A particle in a polyomino of 13 squares

· · · · A B
· · · C D ·
E F G H I ·
J K L · M ·

A to M are unit squares. Bound the lowest eigenvalue λ of the continuum −∇² in the lettered region, with ψ = 0 on its walls. Is the five-point finite-difference eigenvalue a bound here?

Bounds are rounded outwards (lower ones down, upper ones up). Gaps and percentages come from the printed bounds.

Enlarging the region lowers λ, so the enclosing 6×4 box gives λ ≥ π²(1/36 + 1/16) ≥ 0.8910. Rounding it into a disc of the same area 13 also lowers it (Faber–Krahn), so λ ≥ 2.4048²π/13 ≥ 1.397. Along a wall-to-wall chord of length ℓ, the kinetic energy is at least π²/ℓ² per unit probability. Summed over the axis-parallel chords through a point, 1/ℓ² is 1/25 + 1/16 = 41/400 in I; 1/25 + 1/4 = 29/100 in E, F, G and H; 1/16 + 1/4 = 5/16 in A and D; 1/9 + 1/4 = 13/36 in J, K and L; 1/4 + 1/4 = 1/2 in C; 1/16 + 1 = 17/16 in M; and no less in B. So λ ≥ 41π²/400 ≥ 1.011.

The inscribed 3×2 rectangle EFGJKL gives λ ≤ 13π²/36 ≤ 3.565. A better trial state mixes the normalized ground states of two rectangles, each extended by zero: u₁ on EFGJKL (3×2, level 3.565) and u₂ on EFGHI (5×1, level 10.27). Where they overlap, (∫uᵢuⱼ, ∫∇uᵢ·∇uⱼ) is (0.439, 1.26) for u₁u₂. These are rounded to the safe side, and ψ = 25u₁ + u₂ has ∫ψ² ≥ 647.95 and ∫|∇ψ|² ≤ 2301.395, so λ ≤ 3.552.

Hersch's method gives each shared edge its own number p, and adds p∫ψ² over that edge to the energy on one side and −p∫ψ² on the other, which changes nothing in total. Each square then separates into intervals with these Robin coefficients at their ends (∞ at walls), and λ is at least the lowest square's level. The table gives each interval's two coefficients and its ground state, with rounded constants and coordinates measured within the square, and adds up the exact levels, each rounded down.

square | x ends: ground state | y ends: ground state | level ≥
A | (∞, 2.58): sin(2.39x) | (−1.69, ∞): sinh(1.54(1−y)) | 5.72 − 2.38 = 3.34
B | (−2.58, ∞): sinh(2.55(1−x)) | (∞, ∞): sin(πy) | −6.50 + 9.86 = 3.36
C | (∞, 0.17): sin(1.67x) | (−0.81, ∞): sin(0.741(1−y)) | 2.79 + 0.54 = 3.33
D | (−0.17, ∞): sin(1.45(1−x)) | (0.13, 1.69): sin(1.11(1−y) + 0.58) | 2.11 + 1.22 = 3.33
E | (∞, −0.69): sin(0.935x) | (0, ∞): cos(πy/2) | 0.87 + 2.46 = 3.33
F | (0.69, 0.33): cos(0.957x − 0.62) | (−0.02, ∞): sin(1.56(1−y)) | 0.91 + 2.42 = 3.33
G | (−0.33, 0.5): sin(0.0688(1−x) + 0.14) | (0.48, ∞): sin(1.83(1−y)) | 0.004 + 3.34 = 3.344
H | (−0.5, 0.12): cosh(0.708(1−x) + 0.17) | (∞, 0.81): sin(1.96y) | −0.51 + 3.85 = 3.34
I | (−0.12, ∞): sin(1.49(1−x)) | (2.58, −0.13): sin(1.06y + 0.39) | 2.22 + 1.12 = 3.34
J | (∞, −0.69): sin(0.935x) | (∞, 0): sin(πy/2) | 0.87 + 2.46 = 3.33
K | (0.69, 0.25): cos(0.914x − 0.65) | (∞, 0.02): sin(1.58y) | 0.83 + 2.50 = 3.33
L | (−0.25, ∞): sin(1.39(1−x)) | (∞, −0.48): sin(1.19y) | 1.94 + 1.40 = 3.34
M | (∞, ∞): sin(πx) | (∞, −2.58): sinh(2.55y) | 9.86 − 6.50 = 3.36

Hence λ ≥ 3.33, set by C, D, E, F, J and K. Subdividing tightens this. Each row below uses the optimal p on its grid for the lower bound, and Rayleigh–Ritz with piecewise biquadratic functions for the upper one. Graded parts grow as 1:3:5:… from both ends.

parts per side | numbers p | functions | lower | upper | gap/upper | time
1 | 15 | 31 | 3.34 | 3.52 | 5.1% | 8 ms
2 equal | 82 | 165 | 3.436 | 3.492 | 1.6% | 20 ms
4 equal | 372 | 745 | 3.465 | 3.487 | 0.63% | 40 ms
8 equal | 1576 | 3153 | 3.4766 | 3.4854 | 0.25% | 0.2 s
8 graded | 1576 | 3153 | 3.4801 | 3.4847 | 0.13% | 0.2 s
16 graded | 6480 | 12961 | 3.4832 | 3.4845 | 0.037% | 0.9 s

The certificate's 3.33 closes 93% of the gap between Faber–Krahn's 1.397 and the upper bound 3.4845.

On a box, the five-point Laplacian always underestimates λ. On this region it gives, in floating point:

spacing | inner points | eigenvalue | verdict
1/2 | 31 | 3.3774 | too low
1/3 | 85 | 3.4452 | too low
1/4 | 165 | 3.4667 | too low
1/6 | 403 | 3.4799 | too low
1/8 | 745 | 3.4836 | inside the enclosure
1/12 | 1741 | 3.4854 | too high
1/16 | 3153 | 3.4856 | too high
1/24 | 7225 | 3.4855 | too high

It errs on both sides, so it is no bound of either kind.